Rydberg blockade on a 16-site patch of the honeycomb lattice, at detuning Δ = 1.5

16 atoms sit on a triangular grid of spacing 1 (dots are empty):
 1   .   .   .   .
   2   3   .   4   5
 .   .   6   7   .
   .   8   .   9   .
 .   .  10  11   .
  12  13   .  14  15
16   .   .   .   .
A radius of 1.3 blockades 16 pairs: 1–2, 2–3, 3–6, 4–5, 4–7, 6–7, 6–8, 7–9, 8–10, 9–11, 10–11, 10–13, 11–14, 12–13, 12–16, 14–15. No such pair may be doubly excited. In units of half the Rabi frequency, H = −Σ σˣᵢ − Δk on the allowed configurations, where k counts excited atoms and Δ = 1.5. Bound the lowest energy E₀.

Bounds, including those on Hψ/ψ, ⟨k⟩ and the cliques' levels, are rounded outwards (lower ones down, upper ones up). Widths come from the printed bounds.

Keeping the blockade only inside the cliques {1,2}, {3,6}, {4,5}, {7,9}, {8}, {10,13}, {11}, {12,16}, {14,15} enlarges the space, which can only lower the energy. Each clique is then a superatom whose drive grows as √size, with lowest level −(1.5 + √(2.25 + 4×2))/2 > −2.351 and −(1.5 + √(2.25 + 4×1))/2 = −2, so E₀ ≥ −7×2.351 − 2×2 = −20.457.

Off-diagonal elements are ≤ 0, so E₀ ≥ min Hψ/ψ for any ψ > 0 (Barta). The N(k) configurations with k excitations leave at most F(k) atoms free to be excited. Take ψ = 1.28ᵏ. Then Hψ/ψ (last column) is lowest for an excited set that leaves the most free:
k | N | such a set | its free atoms | F | −k/1.28 − 1.5k − 1.28F ≥
0 | 1 | {} | {1…16} | 16 | −20.48
1 | 16 | {1} | {3…16} | 14 | −20.21
2 | 104 | {1,3} | {4,5,7…16} | 12 | −19.93
3 | 356 | {1,3,5} | {7…16} | 10 | −19.65
4 | 694 | {1,3,5,7} | {8,10…16} | 8 | −19.37
5 | 776 | {1,3,8,13,16} | {4,5,7,9,11,14,15} | 7 | −20.37
6 | 475 | {1,3,5,8,13,16} | {7,9,11,14,15} | 5 | −20.09
7 | 142 | {1,3,5,7,8,11,15} | {12,13,16} | 3 | −19.81
8 | 17 | {1,3,5,7,8,11,13,15} | {16} | 1 | −19.53
9 | 1 | {1,3,5,7,8,11,13,15,16} | {} | 0 | −20.54
So this ψ gives E₀ ≥ −20.54. From above, ψ = 1.6ᵏ weights the rows by N×2.56ᵏ ≈ 1, 41.0, 682, 5973, 29,807, 85,322, 133,701, 102,322, 31,359, 4722. The unrounded weights give ⟨k⟩ ≥ 6.034, so E₀ ≤ −(1.5 + 2/1.6)⟨k⟩ ≤ −16.59.

Now let ψ be any function of k. Barta gives E₀ ≥ −19.92 if every ratio r(k) = ψ(k+1)/ψ(k) has F(k)r(k) ≤ 19.92 − 1.5k − k/r(k−1). Rounding each down:
  r(0) = 19.92/16 → 1.245
  r(1) = (19.92 − 1.5 − 1/1.245)/14 → 1.258
  r(2) = (19.92 − 3 − 2/1.258)/12 → 1.277
  r(3) = (19.92 − 4.5 − 3/1.277)/10 → 1.307
  r(4) = (19.92 − 6 − 4/1.307)/8 → 1.357
  r(5) = (19.92 − 7.5 − 5/1.357)/7 → 1.247
  r(6) = (19.92 − 9 − 6/1.247)/5 → 1.221
  r(7) = (19.92 − 10.5 − 7/1.221)/3 → 1.228
  r(8) = (19.92 − 12 − 8/1.228)/1 → 1.405
and finally 19.92 − 13.5 − 9/1.405 ≈ 0.014 ≥ 0. This is a tridiagonal eigenproblem with squared off-diagonals (k+1)F(k) = 16, 28, 36, 40, 40, 42, 35, 24, 9. Rayleigh's upper bound replaces F(k) by its mean (k+1)N(k+1)/N(k), giving 16, 2²×104/16 ≈ 26.0, 3²×356/104 ≈ 30.8, 4²×694/356 ≈ 31.2, 5²×776/694 ≈ 28.0, 6²×475/776 ≈ 22.0, 7²×142/475 ≈ 14.6, 8²×17/142 ≈ 7.66, 9²×1/17 ≈ 4.76.

Or each excited atom brings its own factor:
atoms | neighbours | factor | true occupation ≈
1, 16 | 1: {2} | 1.54 | 0.78
5, 15 | 5: {4} | 1.54 | 0.78
2, 12 | 2: {1,3} | 0.79 | 0.01
3, 13 | 3: {2,6} | 1.54 | 0.78
4, 14 | 4: {5,7} | 0.79 | 0.01
8 | 8: {6,10} | 1.54 | 0.79
9 | 9: {7,11} | 0.79 | 0.02
6, 10 | 6: {3,7,8} | 0.79 | 0.001
7, 11 | 7: {4,6,9} | 1.54 | 0.75
Of the 2582 configurations, none is worse than the first of these three:
  none excited, all free: −9×1.54 − 7×0.79 ≥ −19.390
  {2,4,6,9,10,12,14} excited, none free: −10.5 − 7/0.79 ≥ −19.361
  {1,3,5,7,8,11,13,15,16} excited, none free: −13.5 − 9/1.54 ≥ −19.345
So E₀ ≥ −19.390, against −20.54 with one factor.

Barta's and Rayleigh's bounds, each optimized separately, with parameters counted after symmetry and widths relative to the 4.6023 that driving provably gains below −13.5:
  ψ(k), from the two tridiagonal eigenvalues (9 parameters): [−19.9164, −16.7431], 69%
  a factor per excited atom (9 parameters): [−19.3583, −18.0946], 27%
  × a function of k (17 parameters): [−18.9498, −18.0956], 19%
  × a factor per free atom (24 parameters, 0.6 s): [−18.1808, −18.1018], 1.7%
  × pair factors at distance 2 in the blockade graph (30 parameters, 0.7 s): [−18.1550, −18.1018], 1.2%
  eigenvector (all 2582 configurations): [−18.1024, −18.1023]

Eigenvectors also give E₀ ≥ −16.3974 at Δ = 1.25 and −19.9009 at 1.75. By concavity in Δ, the ground state's ⟨k⟩ lies between 4(18.1023 − 16.3974) = 6.8196 and 4(19.9009 − 18.1023) = 7.1944.